A Coulomb centre in an anisotropic trap

(a) A particle in three dimensions has H = p₁² + (4/9)p₂² + (9/4)p₃² − 4/r + x²/16 + y²/16 + 4z², with ħ = 1 and momenta p₁, p₂, p₃ along x, y, z. Enclose its lowest energy E₀.
(b) As in (a), with H = p₁² + (4/9)p₂² + (9/4)p₃² − 4/r + x²/4 + y²/16 + 4z².

Bounds are rounded outwards (lower ones down, upper ones up). Gaps and percentages come from the rounded numbers as printed.

(a) Split the coefficient of pᵢ² as sᵢ² + tᵢ². Expanding Σ‖(sᵢ∂ᵢ + κxᵢ/r)ψ‖² ≥ 0 gives Σsᵢ²pᵢ² ≥ (κ/r)Σsᵢ(1 − xᵢ²/r²) − κ², and the last sum is at least that of the two smallest sᵢ, so κ can be set to cancel the Coulomb term. The rest of each kinetic term goes to the trap, as t²p² + w²x² ≥ tw.

All of the kinetic energy: s = (1, 2/3, 3/2) needs κ = 4/(2/3 + 1) = 12/5, so E₀ ≥ −144/25 = −5.76.

One share for all axes: s = (24/25, 16/25, 36/25) leaves t = (7/25, 14/75, 21/50), and needs κ = 4/(16/25 + 24/25) = 5/2, so E₀ ≥ −25/4 + 7/100 + 7/150 + 21/25 = −397/75 > −5.30.

A share for each axis: s = (1, 2/3, 6/5) leaves t = (0, 0, 9/10), and needs κ = 4/(2/3 + 1) = 12/5, so E₀ ≥ −144/25 + 9/5 = −99/25 = −3.96.

A radial state sees the averages over the axes, (133/108)(−∇² + V) with V = 297r²/266 − 432/(133r); call the bracket's lowest level ε. The state ψ = e^(−ar) has ⟨rⁿ⁺¹⟩/⟨rⁿ⟩ = (n + 3)/(2a), and kinetic energy a². So ⟨−∇² + V⟩ = a² + 891/(266a²) − 432a/133, which has a minimum near a = 2.03, and a = 2 gives ε ≤ 4 + 891/1064 − 864/133 = −1765/1064 < −1.65. Hence, from the unrounded value, E₀ ≤ (133/108)ε ≤ −1765/864 < −2.04.

So −3.96 ≤ E₀ ≤ −2.04, a gap of 36% of the kinetic energy (5.39). Numerically (uncertified) E₀ ≈ −2.511. On the same scale the lower bounds −5.76, −5.30 and −3.96 miss it by 60%, 52% and 27%, and the upper by 8.7%.

(b) All of the kinetic energy: s = (1, 2/3, 3/2) needs κ = 4/(2/3 + 1) = 12/5, so E₀ ≥ −144/25 = −5.76.

One share for all axes: s = (24/25, 16/25, 36/25) leaves t = (7/25, 14/75, 21/50), and needs κ = 4/(16/25 + 24/25) = 5/2, so E₀ ≥ −25/4 + 7/50 + 7/150 + 21/25 = −1567/300 > −5.23.

A share for each axis: s = (12/13, 2/3, 9/10) leaves t = (5/13, 0, 6/5), and needs κ = 4/(2/3 + 9/10) = 120/47, so E₀ ≥ −14400/2209 + 5/26 + 12/5 > −3.93.

A radial state sees the averages over the axes, (133/108)(−∇² + V) with V = 621r²/532 − 432/(133r); call the bracket's lowest level ε. Take ψ = (1 + 2r)φ with φ = e^(−3r), so that ψ′/φ = −6r − 1. Averaging over the normalized φ², ⟨rⁿ⁺¹⟩/⟨rⁿ⟩ = (n + 3)/6, so ⟨1/r⟩ = 3, ⟨r⟩ = 1/2, ⟨r²⟩ = 1/3, ⟨r³⟩ = 5/18 and ⟨r⁴⟩ = 5/18. Then
  norm = ⟨4r² + 4r + 1⟩ = 4/3 + 2 + 1 = 13/3
  kinetic = ⟨36r² + 12r + 1⟩ = 12 + 6 + 1 = 19
  potential = ⟨621r⁴/133 + 621r³/133 + 621r²/532 − 1728r/133 − 1728/133 − 432/(133r)⟩ = 345/266 + 345/266 + 207/532 − 864/133 − 1728/133 − 1296/133 = −105/4
and ε ≤ (19 − 105/4)/(13/3) = −87/52 < −1.67. Hence, from the unrounded value, E₀ ≤ (133/108)ε ≤ −3857/1872 < −2.06.

So −3.93 ≤ E₀ ≤ −2.06, a gap of 34% of the kinetic energy (5.45). Numerically (uncertified) E₀ ≈ −2.474. On the same scale the lower bounds −5.76, −5.23 and −3.93 miss it by 60%, 51% and 27%, and the upper by 7.6%.